Quantum energy of scalar vibrations on the square-kagome lattice with two types of bond at T = 1/2

The infinite square-kagome lattice has sites A to F in each cell (r₁,r₂). With a bare letter meaning cell 0, the bonds of type 1 are the translates of A–C, A–F(0,−1), B–C(1,0), B–F(0,−1), C–D, C–E(−1,0), D–F and E–F; those of type 2 are the translates of A–B, A–D, B–E and D–E. Each site has one displacement u, with mass 4 on A, B, D, E and 1 on C, F. Bonds have energy ½κ(u − u′)², with κ = 2 on type 1 and 1 on type 2. With ħ and Boltzmann's constant 1, bound W, the excess of the quantum over the classical mean energy per mode.

Bounds are rounded outwards (lower ones down, upper ones up), and the gaps between them come from the printed numbers. The factor by which the site weights grow is rounded up to a multiple of 1/2.

W is the mean of g = T(y coth y − 1), y = √x, over the eigenvalues x = ω² of D, the matrix of force constants with each row divided by the mass of its site. As a sum of 2Tx/(x + ν²) over Matsubara frequencies ν, g(x) has derivatives of alternating sign. The absolute entries of D map the site weights (1, 1, 6, 1, 1, 6) to (8, 8, 56, 8, 8, 56), at most 19/2 times as much, so x ≤ 19/2.

Each of the four sites A, B, D and E has two springs of 2 to mass 1 and two springs of 1 to mass 4, so Dᵢᵢ = 3/2 and (D²)ᵢᵢ = (3/2)² + 2×1 + 2×1/16 = 35/8.
Each of the two sites C and F has four springs of 2 to mass 4, so Dᵢᵢ = 8 and (D²)ᵢᵢ = 8² + 4×1 = 68.

For k = 0, 1, …, the moments mₖ = ⟨xᵏ⟩ begin 1, 11/3, 307/12, 5047/24, 85753/48, 489129/32, 25162057/192, 431930899/384. The means of (19/2 − x)xᵏ begin 35/6, 37/4, 131/4, 845/4, 5060/3, 339787/24.

A Gauss, Radau or Lobatto rule replaces the spectrum by a few weighted nodes with the same moments up to order K, fixing none, one or both ends of x's range as nodes. The others are the roots of a polynomial that is orthogonal under the weight which vanishes at those ends. The rule integrates a Hermite interpolant of g, whose remainder has one sign, so rules with a node at 0 give lower bounds and the others upper bounds.
K = 1: Lobatto gives (35/57) g(0) + (22/57) g(19/2), so W ≥ 0.404.
   Gauss gives g(11/3), so W ≤ 0.500.
K = 2: Radau gives (437/921) g(0) + (484/921) g(307/44), so W ≥ 0.438.
   Radau gives 0.7371 g(111/70) + (437/1662) g(19/2) ≈ 0.1769 + 0.2755, so W ≤ 0.453.
K = 3: Lobatto gives 0.3390 g(0) + 0.4384 g(131/37) + 0.22258 g(19/2) ≈ 0 + 0.21285 + 0.23317, so W ≥ 0.4460.
   Gauss, from the roots of 1748x² − 16774x + 16785, gives 0.6544 g(1.135) + 0.345573 g(8.46124) ≈ 0.11533 + 0.33282, so W ≤ 0.4482.
K = 4: Radau, from the roots of 11190x² − 112379x + 142327, gives 0.116269 g(0) + 0.550908 g(1.48652) + 0.332823 g(8.55628) ≈ 0 + 0.12463 + 0.32317, so W ≥ 0.44780.
   Radau, from the roots of 5063x² − 44609x + 42312, gives 0.640310 g(1.08118) + 0.2500445 g(7.729603) + 0.109645 g(19/2) ≈ 0.107838 + 0.225251 + 0.114864, so W ≤ 0.44796.
K = 5: Lobatto, from the roots of 42312x² − 416795x + 509365, gives 0.1037 g(0) + 0.5596719 g(1.429567) + 0.3073677 g(8.420948) + 0.02928957 g(19/2) ≈ 0 + 0.1221535 + 0.2949877 + 0.0306837, so W ≥ 0.447824.
   Gauss, from the roots of 595734x³ − 6751603x² + 14954339x − 7381962, gives 0.397622 g(0.702809) + 0.27274 g(2.0563) + 0.329641 g(8.57411) ≈ 0.044530 + 0.082741 + 0.320570, so W ≤ 0.447841.

Gaps are relative to the last row's midpoint, W ≈ 0.448.
K | W ≥ | W ≤ | gap/W
6 | 0.4478320 | 0.4478348 | 0.00063%
7 | 0.44783380 | 0.44783416 | 8.0×10⁻⁵%
These rules and 20 exact moments took 0.2 s. The Wigner–Kirkwood series begins 11/18 − 307/1080 + 721/3240 − 85753/453600 ≈ 0.3603. At K = 6, knowing only x ≤ 19 gives W ≤ 0.4478369, and having no ceiling W ≤ 0.4478408, which multiply the gap by 1.8 and 3.1.

The derivatives of √x and ln x alternate too, so the K = 7 rules put the zero-point energy per mode at 0.8331 ≤ ⟨ω⟩/2 ≤ 0.8428. For the classical free energy T⟨ln(ω/T)⟩ they give only the upper bound 0.5314, since the lower rule has a node at ω = 0.